Temple and Lehmann bounds for the Cornell potential for strangeonium in the p wave

In the continuum in three dimensions, H = −2∇² + V(r), in GeV and GeV⁻¹, for two quarks of mass 0.5, with V(r) = −0.4/r + 0.2r. Bound the lowest level E with ℓ = 1, using N-term polynomials in r times r² e^(−0.5r) or in r² times r² e^(−0.05r²) as reduced radial functions. Errors are relative to the kinetic energy.

Bounds are rounded outwards (lower ones down, upper ones up), and Temple's parameter ρ is rounded down. Errors and the gap come from the printed numbers.

Temple's bound, E ≥ ⟨H⟩ − σ²/(ρ − ⟨H⟩) with σ² = ⟨H²⟩ − ⟨H⟩², follows from (H − E)(H − ρ) ≥ 0. It needs a ρ above ⟨H⟩ and no higher than the rest of this sector's spectrum. Interval arithmetic shows V + 4/r² ≥ 3.2365 + 0.0280839832/sinh²(0.097r) − 2.88875118 sech²(0.097r). That Pöschl–Teller potential, a constant plus 2[α²s(s − 1)/sinh²(αr) − α²b(b + 1) sech²(αr)] with α = 0.097, s = 1.82 and b = 11.9, adds 2[−α²(b − s − 2n)²] to that constant for n nodes. It therefore has its second level at 3.2365 + 2[−(0.097·8.08)²] ≈ 2.0079, so take ρ = 2. For reference, node counting gives 1.3514041 < E < 1.3514042, with a kinetic energy near 0.516. The tables give the N-term Ritz upper bound, that state's variance and Temple bound, and Lehmann's lower bound. Brackets give errors from the middle of the node count's interval.

For u = r² e^(−0.5r), Hu/u = 3.6/r − 0.5 + 0.2r. ⟨1/r⟩ = 1/4 = 0.25 and ⟨r⟩ = 5, so ⟨H⟩ ≈ 1.40000. The square is 12.96/r² − 3.6/r + 1.69 − 0.2r + 0.04r², so ⟨H²⟩ ≈ 1.0800 − 0.9000 + 1.6900 − 1.0000 + 1.2000 ≈ 2.0700 and σ² ≈ 0.1100. Temple subtracts 0.1100/0.6000 ≈ 0.1833.
With u normalized and ru added, the matrices of 1, H and H² are S ≈ [[1, 5], [5, 30]], H ≈ [[1.4, 7.1], [7.1, 47]] and G ≈ [[2.07, 10.29], [10.29, 78.1933]]. From the unrounded entries, Ritz's equation is λ² − 3.60000λ + 3.07800 ≈ 0. Lehmann's bound, the best Temple bound in the span, is the root below ρ of det(G − ρH − λ(H − ρS)), here λ² − 6.07213λ + 6.14628 ≈ 0.
N | Ritz | its σ² | its Temple bound | Lehmann
1 | 1.400 (9.4%) | 0.110 | 1.216 (26%) | 1.216 (26%)
2 | 1.398 (9.0%) | 0.1303 | 1.181 (33%) | 1.283 (13%)
3 | 1.3637 (2.4%) | 0.0241 | 1.325 (5.1%) | 1.3441 (1.4%)
4 | 1.3528 (0.27%) | 0.00813 | 1.340 (2.2%) | 1.3468 (0.89%)
6 | 1.35192 (0.10%) | 0.00258 | 1.3479 (0.68%) | 1.35063 (0.15%)
8 | 1.351427 (0.0044%) | 0.000347 | 1.35089 (0.10%) | 1.35122 (0.036%)
At N = 8 (80 ms), the Ritz state's innermost 1% of probability carries 80% of σ², and its outermost 1% carries 4%. The node count's ρ = 2.027 would take Lehmann's bound to 1.351322 (0.016%).

For u = r² e^(−0.05r²), Hu/u = −0.4/r + 1 + 0.2r − 0.02r². ⟨1/r⟩ = 2√10/(15√π) ≈ 0.23788322, ⟨r⟩ = 8√10/(3√π) ≈ 4.7576643 and ⟨r²⟩ = 25, so ⟨H⟩ ≈ 1.3563796. The square is 0.16/r² − 0.8/r + 0.84 + 0.416r − 0.008r³ + 0.0004r⁴, so ⟨H²⟩ ≈ 0.010667 − 0.190307 + 0.840000 + 1.979188 − 1.141839 + 0.350000 ≈ 1.847709 and σ² ≈ 0.007943. Temple subtracts 0.007943/0.6436 ≈ 0.01234.
Adding r²u gives S ≈ [[1, 25], [25, 875]], H ≈ [[1.35638, 34.1429], [34.1429, 1372.25]] and G ≈ [[1.84771, 46.9927], [46.9927, 2252.29]]. From the unrounded entries, Ritz's equation is λ² − 3.407734λ + 2.782198 ≈ 0. Lehmann's is λ² − 3.814497λ + 3.320435 ≈ 0.
N | Ritz | its σ² | its Temple bound | Lehmann
1 | 1.3564 (0.97%) | 0.00794 | 1.3440 (1.4%) | 1.3440 (1.4%)
2 | 1.35607 (0.90%) | 0.00772 | 1.3440 (1.4%) | 1.3440 (1.4%)
3 | 1.35215 (0.14%) | 0.00233 | 1.3485 (0.56%) | 1.3494 (0.39%)
4 | 1.35182 (0.081%) | 0.00157 | 1.3493 (0.41%) | 1.3496 (0.35%)
6 | 1.35151 (0.021%) | 0.000636 | 1.35052 (0.17%) | 1.35059 (0.16%)
8 | 1.351445 (0.0079%) | 0.000348 | 1.35090 (0.098%) | 1.35093 (0.092%)
At N = 8 (90 ms), the Ritz state's innermost 1% of probability carries 65% of σ², and its outermost 1% carries 6%.

With ρ = 2, the tables give at best 1.35122 ≤ E ≤ 1.351427, a gap of 0.040%.